Which operators carry a lower bound: the out-of-plane π and unpaired electrons of the radical C[C](O)N=O with its C2–O3–H9 angle at 180°

The radical C₂H₄NO₂ (SMILES C[C](O)N=O, with its heavy atoms numbered from the left), with its C2–O3–H9 angle set to 180°. Its heavy atoms lie in the xy plane. Bond lengths in Å: C2–N 1.26; N–O5 1.24. We keep 7 electrons in 5 localized ROHF/6-31G orbitals of the doublet, and freeze the other 32. Filled in the mean field: 1 = pz(O5), 2 = pz(O3), 3 = πz(C2–N). Half filled: 4 = π*(N–O5). Empty: 5 = πz*(C2–N).

Let a_p and b_p remove an up and a down electron from orbital p, and E_pq = a_p†a_q + b_p†b_q. Then H = Σ h_pq E_pq + ½ Σ (pq|rs) (E_pq E_rs − δ_qr E_ps) is defined by these rounded integrals, with h_pq = h_qp and (pq|rs) = (qp|rs) = (rs|pq). Any others are set to zero. That can drop small repulsion integrals, apart from their mean field, which we add to h. With that and the rounding, this H is only a model of the active space. Energies are in millihartree.
h11 = −2830, h22 = −2302, h33 = −2529, h44 = −2739, h55 = −2136, h12 = 18, h13 = −142, h15 = −68, h23 = −35, h25 = −44, h35 = 165
(11|11) = 756, (11|22) = 160, (11|33) = 309, (11|44) = 616, (11|55) = 315, (22|22) = 728, (22|33) = 275, (22|44) = 178, (22|55) = 324, (33|33) = 524, (33|44) = 350, (33|55) = 500, (44|44) = 635, (44|55) = 345, (55|55) = 514
(13|13) = 9, (14|14) = 29, (15|15) = 39, (23|23) = 7, (25|25) = 37, (34|34) = 7, (35|35) = 150, (45|45) = 8
(11|12) = 10, (11|13) = 21, (11|15) = 112, (11|23) = −14, (11|25) = 29, (11|35) = −67, (22|12) = 7, (22|13) = −14, (22|15) = −34, (22|23) = 7, (22|25) = −104, (22|35) = 53, (33|12) = −10, (33|13) = 7, (33|15) = −42, (33|23) = −8, (33|25) = 47, (33|35) = −52, (44|12) = 6, (44|13) = 20, (44|15) = 73, (44|23) = −16, (44|25) = 32, (44|35) = −82, (55|12) = −9, (55|13) = −3, (55|15) = −42, (55|23) = 2, (55|25) = 38, (55|35) = −5
(12|15) = 5, (12|25) = −4, (13|15) = 4, (13|23) = −7, (13|25) = 2, (13|35) = −34, (14|45) = 7, (15|23) = −4, (15|25) = −3, (15|35) = −16, (23|35) = 30, (25|35) = −9, (34|45) = −5

E₀ is the lowest energy of this finite-basis H for 7 electrons with total spin 1/2. ⟨H⟩ is linear in the moments γ_pq = ⟨E_pq⟩ and Γ(pq|rs) = ⟨E_pq E_rs⟩ − δ_qr γ_ps, the spin-free one- and two-electron reduced density matrices (RDMs). As H is real, we can take the state to be real, with γ_pq = γ_qp and Γ(pq|rs) = Γ(rs|pq) = Γ(qp|sr). Minimizing ⟨H⟩ over all values of the moments that meet a chosen set of necessary conditions is a semidefinite program, and gives a lower bound (the variational 2-RDM method, or bootstrap).

Our operators are the excitations E_pq, the triplet excitations M_pq = √6 b_p†a_q, the singlet pairs S_pq = b_q a_p + b_p a_q, the triplet pairs T_pq = √6 a_q a_p, the hole pairs S† and T†, and c_p = √2 a_p and c†. The square roots only clear fractions. Averaging a state over all directions of its spin leaves γ and Γ unchanged, so we always do so, for trial states too. Then γ and Γ determine the averages of our operators' products. Normal ordering gives
⟨M_pq†M_rs⟩ = 3δ_pr γ_qs − Γ(qp|rs) − 2Γ(qs|rp)
⟨S_pq†S_rs⟩ = Γ(pr|qs) + Γ(ps|qr)
⟨T_pq†T_rs⟩ = Γ(pr|qs) − Γ(ps|qr)
For holes, add 2δ_pq w_rs + 2δ_rs w_pq − δ_ps w_rq − δ_rq w_ps to each Γ(pq|rs), where w = δ − γ.

The N-representability conditions that we impose are:
- Sum rules, two for the number of electrons and one for the total spin: R = Σ γ_pp − 7, R_pq = Σ_r Γ(pq|rr) − 6γ_pq and V = Σ Γ(pq|qp) + 12 are zero.
- Box bounds: 0 ≤ γ_pp ≤ 2, 0 ≤ Γ(pp|qq) ≤ 4, and any other γ is within ±1 and Γ within ±2.
- ⟨A†A⟩ ≥ 0 for each single operator A above.
- The square O†O has ⟨O†O⟩ ≥ 0 for every real combination O of the operators in a chosen basis, so that their moment matrix ⟨A†B⟩ is positive semidefinite. It has a block for each type of operator, and the constant 1 counts as type E. Complete blocks give the P (S, T), Q (S†, T†) and G (E, M) conditions.

This H is small enough to diagonalize, so we do that first. To make a trial state, we take the main kets of the exact lowest state, and optimize and round their amplitudes. This trial state, which we don't normalize, gives an upper bound. In its kets, pq creates the singlet pair a_p†b_q† + a_q†b_p†, pp creates a_p†b_p†, and a lone p creates a_p†.
ψ = 200|11 22 33 4⟩ − 37|11 22 55 4⟩ − 9|13 22 55 4⟩ − 6|22 33 55 4⟩ − 5|11 22 45 3⟩ − 5|11 23 55 4⟩ − 5|11 33 55 4⟩ + 3|22 33 45 1⟩
Its energy is U ≈ −10888.602, and its correlation energy, counted from its first ket, is 32. The orbitals hold 1.99, 2.00, 1.93, 1.00 and 0.08 electrons. By the gap we mean U minus the lower bound, and by a gain or loss a rise or fall of the lower bound. We also use E₀ to judge our progress and decide when to stop.

We start with all 111 operators in the basis. The bound is then −10889.779, and the gap is 1.177. Adding the T1 and T2 conditions as well, ⟨O†O + OO†⟩ ≥ 0 for every cubic O, would leave 0.185. The question is which of our operators the bound needs, if we let the gap grow to a limit of about 4.7. Choices are made before rounding, and ties or very near ties are broken arbitrarily. Gains, losses and computed bounds follow from the rounded gaps, so a very small gain or loss shows as zero. Moments, matrix entries, weights and other diagnostics are each rounded from unrounded values, so they can disagree in the last digits, or show as zero when small. Numbers are computed in floating point unless they are called proved. Proved bounds are rounded outwards, and the windows between them come from the printed numbers, as do percentages. By the minimizer we mean the optimal moments, taken near their analytic centre if they aren't unique.

Leaving aside the smallest blocks:
block | operators | gap without it | gap with no other block
E | 26 | 2.967 | 60.8
M | 25 | 3.10 | 635
S | 15 | 1.510 | 2237
S† | 15 | 13.74 | 1687
T | 10 | 1.177 | 5340
T† | 10 | 2.027 | 4703

The dual solution is a certificate: it writes ⟨H⟩ as the bound plus nonnegative terms, such as weighted squares. A term's slack is its value in ψ, so the slacks add up to the gap and show where the bound, or ψ, falls short. In a tight certificate, an operator's square can therefore have a large weight only if the operator nearly annihilates ψ. A certificate's split into squares isn't unique, so squares that we quote in different places can come from different splits.

These are some of the certificate's main squares:
weight | operator | slack
94 | E33 + 0.93 E55 + 0.86 E22 − 3.84 + … | 0.09
80 | M35 − 0.31 M33 − 0.28 M11 − 0.18 M53 + … | 0.27
34 | E35 − 0.83 E23 + 0.26 E22 − 0.39 + … | 0.01
26 | S55 + 0.18 S33 − 0.08 S13 − 0.05 S23 + … | 0.06
21 | S25† + 0.87 S33† + 0.83 S23† − 0.79 S12† + … | 0.01
The sum E33 + E55 counts the electrons in πz(C2–N) and πz*(C2–N) together, and that number fluctuates much less than its parts: its variance is 0.011 in ψ, against 0.13 for E33 alone.
To see why M35 and M53 go together, note that M35|11 22 55 4⟩ = −M53|11 22 33 4⟩. These kets have amplitudes −37 and 200 in ψ, so they cancel in M35 − 0.18 M53. Its square averages to 0.017 in ψ, against 0.21 for M35 alone.
Since E23 puts an electron into the nearly full pz(O3), it nearly annihilates ψ, and its square averages to only 0.0036 there.

Losses from leaving out sum rules instead: the R_pp → 0.085; the other R_pq → 0.000; the spin rules → 0.112; all but R → 0.330.

We first remove the whole of blocks T, c and c†, which leaves a gap of 1.177. We then try removing each operator in turn, and drop E12, E14, E24, E32, E34, E41, E42, E43, E44, E45, E54, M12, M14, M22, M24, M34, M41, M42, M43, M45, M54, S12, S14, S24, S34, S45 and S24†, which add little. That leaves a gap of 1.197. From here we remove one operator at a time. Removing an operator is like adding an infinite ε to its diagonal entry in the moment matrix. As ε grows, the bound falls at the rate Z, the operator's diagonal entry in the certificate's Gram matrix. But Z shrinks as other operators take over, at first over the range r = −Z/(dZ/dε). So Zr is a rough guide to the loss. It is usually too low, and far too low if the others can't take over fully. One extra solve gives Z and r for every operator, from the interior-point solver's Hessian on the central path at a barrier weight of gap/200. The first time, we try every removal by solving again. After that we try the four with the least Zr, five at random, and those that lost least when last tried. We take the one that loses least, and the tables show it with a random sample of the others that we tried.

Next we remove these, with the gap after each: E23 → 1.202; E11 → 1.211; T24† → 1.219; E25 → 1.232; M13 → 1.265; E21 → 1.298.

With 58 operators left, the gap is 1.298. We try 12 removals, and show 5.
operator | Z | r | Zr | loss
E52 | 0.037 | 0.79 | 0.029 | 0.029
M31 | 0.77 | 0.064 | 0.049 | 0.076
S15 | 4.9 | 0.030 | 0.15 | 0.087
S55† | 1.3 | 0.69 | 0.90 | 3.97
T34† | 6.6 | 0.10 | 0.66 | 0.936
We remove E52, which moves an electron from pz(O3) to πz*(C2–N).

With 57 operators left, the gap is 1.327. We try 13 removals, and show 8.
operator | Z | r | Zr | loss
E13 | 8.5 | 0.014 | 0.12 | 0.121
E31 | 6.7 | 0.034 | 0.23 | 0.335
M21 | 8.1 | 0.0048 | 0.039 | 0.059
M31 | 0.76 | 0.067 | 0.051 | 0.065
S33 | 1.6 | 0.45 | 0.72 | 0.664
S44 | 0.12 | 0.14 | 0.017 | 0.123
S44† | 37 | 0.0014 | 0.052 | 22.15
T12† | 18 | 0.0063 | 0.11 | 0.161
We remove M21, which moves an electron from pz(O5) to pz(O3) and flips its spin.

With 56 operators left, the gap is 1.386. We try 15 removals, and show 6.
operator | Z | r | Zr | loss
M25 | 49 | 0.0054 | 0.26 | 0.596
M31 | 0.55 | 0.077 | 0.042 | 0.043
S25 | 2.3 | 0.043 | 0.10 | 0.110
S35 | 69 | 0.0052 | 0.36 | 0.150
T23† | 41 | 0.0063 | 0.26 | 3.86
T45† | 0.036 | 2.7 | 0.10 | 0.170
We remove M31, which moves an electron from pz(O5) to πz(C2–N) and flips its spin. That makes the constant matter more: its loss rises from 1.77 to 2.54.

With 55 operators left, the gap is 1.429. We try 14 removals, and show 6.
operator | Z | r | Zr | loss
E53 | 1.5 | 0.090 | 0.14 | 0.155
M23 | 20 | 0.0028 | 0.056 | 0.116
M32 | 0.39 | 0.11 | 0.043 | 0.084
S22 | 0.035 | 2.2 | 0.077 | 0.132
S23 | 0.16 | 1.1 | 0.18 | 0.269
S33 | 1.6 | 0.47 | 0.75 | 0.698
We remove M32, which moves an electron from pz(O3) to πz(C2–N) and flips its spin.

With 54 operators left, the gap is 1.513. We try 13 removals, and show 6.
operator | Z | r | Zr | loss
E13 | 10 | 0.017 | 0.17 | 0.156
M23 | 8.0 | 0.0035 | 0.028 | 0.040
S11 | 0.12 | 2.2 | 0.26 | 0.422
S13 | 0.32 | 1.0 | 0.32 | 0.424
S12† | 20 | 0.0050 | 0.10 | 44.8
S14† | 112 | 0.032 | 3.6 | 1.82
We remove M23, which moves an electron from πz(C2–N) to pz(O3) and flips its spin.
The new minimizer has γ35 = 0.0208 (0.0189 in ψ; coefficient 330 in ⟨H⟩, counting every term with this moment) and Γ(23|55) = 0.025 (0.020 in ψ; coefficient 4 in ⟨H⟩). For A = M25, B = M23, C = M35 and D = M52,
⟨A†A⟩ = 3γ55 − 2Γ(22|55) − Γ(25|52) = 0.01017
⟨A†B⟩ = 3γ35 − 2Γ(22|35) − Γ(23|52) = 0.00190, ⟨B†B⟩ = 3γ33 − 2Γ(22|33) − Γ(23|32) = 0.0047
⟨A†C⟩ = −2Γ(23|55) − Γ(25|53) = −0.0366, ⟨B†C⟩ = −3Γ(23|53) = 0.0038, ⟨C†C⟩ = 3γ55 − 2Γ(33|55) − Γ(35|53) = 0.218
⟨A†D⟩ = −3Γ(25|25) = 0.165, ⟨B†D⟩ = −3Γ(23|25) = −0.002, ⟨C†D⟩ = −3Γ(25|35) = −0.158, ⟨D†D⟩ = 3γ22 − 2Γ(22|55) − Γ(25|52) = 5.75
So O = A − 0.5B + 0.16C − 0.02D has ⟨O†O⟩ = −0.00062, against 0.0013 in ψ.

With 53 operators left, the gap is 1.553. We try 11 removals, and show 6.
operator | Z | r | Zr | loss
E35 | 28 | 0.0029 | 0.081 | 0.051
E53 | 1.4 | 0.10 | 0.14 | 0.117
M15 | 8.9 | 0.048 | 0.43 | 0.467
S44 | 0.12 | 0.15 | 0.018 | 0.151
T12† | 32 | 0.011 | 0.35 | 32.5
T15† | 8.5 | 0.034 | 0.29 | 16.39
We remove E35, which moves an electron from πz*(C2–N) to πz(C2–N). That makes S55† matter more: its loss rises from 4.32 to 7.24.

Next we remove E53, which leaves a gap of 1.722.

With 51 operators left, the gap is 1.722. We try 8 removals, and show 7.
operator | Z | r | Zr | loss
E55 | 77 | 0.028 | 2.2 | 3.14
S22 | 0.046 | 2.4 | 0.11 | 0.186
S12† | 31 | 0.026 | 0.81 | 62.0
S13† | 22 | 0.060 | 1.3 | 54.5
S44† | 31 | 0.0031 | 0.10 | 24.33
S55† | 1.9 | 1.7 | 3.2 | 7.27
T45† | 0.040 | 2.5 | 0.10 | 0.139
We remove T45†, which puts a triplet pair into π*(N–O5) and πz*(C2–N).
The new minimizer has γ44 = 1.023 (1.000 in ψ). For A = T14†, B = T34† and C = T45†,
⟨A†A⟩ = 6 − 3γ11 − 3γ44 + Γ(11|44) − Γ(14|41) = 0.0059
⟨A†B⟩ = −3γ13 + Γ(13|44) − Γ(14|43) = −0.0238, ⟨B†B⟩ = 6 − 3γ33 − 3γ44 + Γ(33|44) − Γ(34|43) = 0.096
⟨A†C⟩ = 3γ15 + Γ(14|45) − Γ(15|44) = −0.120, ⟨B†C⟩ = 3γ35 + Γ(34|45) − Γ(35|44) = 0.12, ⟨C†C⟩ = 6 − 3γ44 − 3γ55 + Γ(44|55) − Γ(45|54) = 2.84
So O = A + 0.2B + 0.03C has ⟨O†O⟩ = −0.0030, against 0.0027 in ψ.

Next we remove E51, which leaves a gap of 2.013.

With 49 operators left, the gap is 2.013. We try 11 removals, and show 7.
operator | Z | r | Zr | loss
E13 | 11 | 0.029 | 0.32 | 0.291
M53 | 2.4 | 1.7 | 4.1 | 2.59
M55 | 15 | 0.044 | 0.66 | 0.850
S22 | 0.047 | 2.4 | 0.11 | 0.195
S23 | 0.19 | 1.3 | 0.25 | 0.384
S44 | 0.088 | 0.36 | 0.032 | 0.162
S35† | 132 | 0.063 | 8.3 | 28.6
We remove S44, which takes a singlet pair from π*(N–O5). That makes S55† matter more: its loss rises from 7.84 to 23.63.
The new minimizer has Γ(45|45) = −0.060 (0.00 in ψ; coefficient 8 in ⟨H⟩), Γ(33|33) = 1.91, Γ(34|34) = 0.01, Γ(35|35) = −0.35, Γ(44|44) = 0.056 and Γ(55|55) = 0.081. For O = S55 + 0.7 S44 + 0.2 S33,
⟨O†O⟩ = 2Γ(55|55) + 0.98Γ(44|44) + 0.08Γ(33|33) + 2.8Γ(45|45) + 0.8Γ(35|35) + 0.56Γ(34|34) = 0.162 + 0.055 + 0.153 − 0.168 − 0.280 + 0.006 = −0.072, against 0.027 in ψ.

With 48 operators left, the gap is 2.175. We try 14 removals, and show 9.
operator | Z | r | Zr | loss
E31 | 4.3 | 0.055 | 0.24 | 0.442
M33 | 6.5 | 0.085 | 0.55 | 1.05
M44 | 0.25 | 8.0 | 2.0 | 2.34
S22 | 0.046 | 2.4 | 0.11 | 0.192
S23 | 0.19 | 1.3 | 0.25 | 0.380
S35 | 109 | 0.030 | 3.3 | 2.96
S55 | 55 | 0.047 | 2.6 | 7.76
S11† | 110 | 0.17 | 19 | 81.7
T25† | 98 | 0.46 | 45 | 600
We remove S22, which takes a singlet pair from pz(O3).

With 47 operators left, the gap is 2.367. We try 14 removals, and show 7.
operator | Z | r | Zr | loss
E13 | 11 | 0.032 | 0.35 | 0.305
M51 | 0.21 | 3.6 | 0.76 | 1.16
S25 | 3.4 | 0.094 | 0.32 | 0.469
S34† | 5.6 | 0.049 | 0.27 | 1.09
S35† | 133 | 0.066 | 8.8 | 49.7
S44† | 41 | 0.057 | 2.3 | 135.8
T35† | 24 | 0.054 | 1.3 | 96.7
We remove E13, which moves an electron from πz(C2–N) to pz(O5).

Next we remove E31, which leaves a gap of 2.880.

With 45 operators left, the gap is 2.880. We try 9 removals, and show 8.
operator | Z | r | Zr | loss
E33 | 43 | 0.060 | 2.6 | 2.42
M52 | 0.063 | 3.3 | 0.21 | 0.44
S23 | 0.23 | 1.4 | 0.32 | 0.50
S25 | 3.3 | 0.089 | 0.29 | 0.41
S25† | 159 | 0.28 | 45 | 681
S34† | 9.1 | 0.044 | 0.40 | 3.04
S44† | 49 | 0.048 | 2.4 | 135.8
S45† | 0.32 | 1.4 | 0.45 | 1.48
We remove S25, which takes a singlet pair from pz(O3) and πz*(C2–N).
The new minimizer has Γ(23|55) = 0.039 (0.020 in ψ; coefficient 4 in ⟨H⟩) and Γ(35|53) = −0.019 (−0.009 in ψ; coefficient 150 in ⟨H⟩). For A = S35, B = S15 and C = S25,
⟨A†A⟩ = Γ(33|55) + Γ(35|53) = 0.0097
⟨A†B⟩ = Γ(13|55) + Γ(15|53) = 0.024, ⟨B†B⟩ = Γ(11|55) + Γ(15|51) = 0.079
⟨A†C⟩ = Γ(23|55) + Γ(25|53) = 0.024, ⟨B†C⟩ = Γ(12|55) + Γ(15|52) = −0.008, ⟨C†C⟩ = Γ(22|55) + Γ(25|52) = 0.079
So O = A − 0.3B − 0.3C has ⟨O†O⟩ = −0.0063, against 0.0050 in ψ.

With 44 operators left, the gap is 3.29. We try 17 removals, and show 7.
operator | Z | r | Zr | loss
M33 | 4.7 | 0.083 | 0.39 | 0.86
M52 | 0.067 | 3.2 | 0.21 | 0.46
M55 | 16 | 0.060 | 1.0 | 3.72
S23 | 0.38 | 1.7 | 0.65 | 0.93
S33 | 2.0 | 1.1 | 2.2 | 4.36
S55 | 61 | 0.073 | 4.5 | 11.96
S14† | 140 | 0.11 | 15 | 6.08
We remove M52, which moves an electron from pz(O3) to πz*(C2–N) and flips its spin.
The new minimizer has Γ(22|55) = 0.169 (0.156 in ψ) and Γ(24|45) = −0.10 (0.00 in ψ; coefficient 0 in ⟨H⟩). For A = M25, B = M44, C = M52 and D = M53,
⟨A†A⟩ = 3γ55 − 2Γ(22|55) − Γ(25|52) = 0.0260
⟨A†B⟩ = −2Γ(24|45) − Γ(25|44) = 0.175, ⟨B†B⟩ = 3γ44 − 3Γ(44|44) = 2.86
⟨A†C⟩ = −3Γ(25|25) = 0.256, ⟨B†C⟩ = −2Γ(24|45) − Γ(25|44) = 0.17, ⟨C†C⟩ = 3γ22 − 2Γ(22|55) − Γ(25|52) = 5.71
⟨A†D⟩ = −3Γ(25|35) = −0.238, ⟨B†D⟩ = −2Γ(34|45) − Γ(35|44) = −0.30, ⟨C†D⟩ = 3γ23 − 2Γ(23|55) − Γ(25|53) = 0.02, ⟨D†D⟩ = 3γ33 − 2Γ(33|55) − Γ(35|53) = 5.70
So O = A − 0.05B − 0.04C + 0.04D has ⟨O†O⟩ = −0.0038, against 0.010 in ψ.

With 43 operators left, the gap is 3.75. We try 11 removals, and show 7.
operator | Z | r | Zr | loss
E22 | 29 | 0.019 | 0.55 | 0.78
M15 | 6.5 | 0.060 | 0.39 | 13.03
M33 | 4.4 | 0.075 | 0.33 | 0.77
S13 | 0.67 | 1.3 | 0.87 | 1.24
S23 | 0.61 | 2.6 | 1.6 | 2.85
S22† | 211 | 0.31 | 65 | 761
S45† | 0.44 | 0.95 | 0.42 | 1.51
We remove M33, which flips the spin in πz(C2–N).
The new minimizer has Γ(13|31) = −1.84 (−1.92 in ψ; coefficient 9 in ⟨H⟩). For A = M33, B = M11 and C = M25,
⟨A†A⟩ = 3γ33 − 3Γ(33|33) = 0.059
⟨A†B⟩ = −Γ(11|33) − 2Γ(13|31) = −0.077, ⟨B†B⟩ = 3γ11 − 3Γ(11|11) = 0.092
⟨A†C⟩ = −2Γ(23|35) − Γ(25|33) = −0.009, ⟨B†C⟩ = −Γ(11|25) − 2Γ(12|51) = −0.016, ⟨C†C⟩ = 3γ55 − 2Γ(22|55) − Γ(25|52) = 0.022
So O = A + 0.8B + 0.7C has ⟨O†O⟩ = −0.025, against 0.015 in ψ.

Every removal that we try now would take the gap past our limit, so we stop. A check of all the removals shows that the cheapest, of E22, would raise it to 5.25. We end with these 42 operators, for which the bound is −10893.12 and the gap is 4.52:
Block E: 1, E15, E22, E33, E55
Block M: M11, M15, M25, M35, M44, M51, M53, M55
Block S: S11, S13, S15, S23, S33, S35, S55
Block S†: all but S24†
Block T†: all but T24† and T45†

Losses don't add. Two operators that can stand in for each other lose more together than the sum, and two that need each other lose less. We try a random 40 of the 527 pairs that share an orbital or a block. These are the three that lose most relative to the sum, the two that lose least, and three more at random:
A | B | without A | without B | without both
1 | E55 | 1.90 | 1.90 | 1.90
E33 | S13† | 1.90 | 88.7 | 143.4
M11 | M44 | 0.79 | 1.00 | 1.04
M11 | T12† | 0.79 | 34.1 | 66.7
M35 | S33† | 95.2 | 213.2 | 383
T13† | T15† | 61.9 | 93.1 | 119.2
T14† | T35† | 2.07 | 273.4 | 298
T23† | T25† | 606 | 744 | 815

The sum-of-squares certificate for the conditions that we chose, rounded to rational numbers and verified in exact arithmetic, proves E₀ ≥ −10893.13. These are some of its main squares:
weight | operator | slack
217 | S22† − 0.31 S25† + 0.05 S23† + 0.04 S55† + … | 0.25
128 | S11† + 0.19 S13† + 0.17 S15† + 0.06 S44† + … | 0.31
118 | T14† + 0.2 T34† | 0.22
79 | S55 + 0.51 S35 − 0.24 S15 + 0.18 S33 + … | 0.70
53 | M35 − 0.32 M11 + 0.31 M25 − 0.17 M53 + … | 0.36
35 | E33 + E55 − 0.95 E15 − 3.63 + … | 0.44
Note that S22†|11 33 55 4⟩ = S55†|11 22 33 4⟩. These kets have amplitudes −5 and 200 in ψ, so they cancel in S22† + 0.025 S55†. Its square averages to 0 in ψ, against 0.0024 for S22† alone.

With the trial state, we have proved −10893.13 ≤ E₀ ≤ −10888.60, a window of 4.53, or 14% of ψ's correlation energy. Our earlier diagonalization gave E₀ ≈ −10888.72, so the lower bound is off by 4.41 and the upper by 0.12.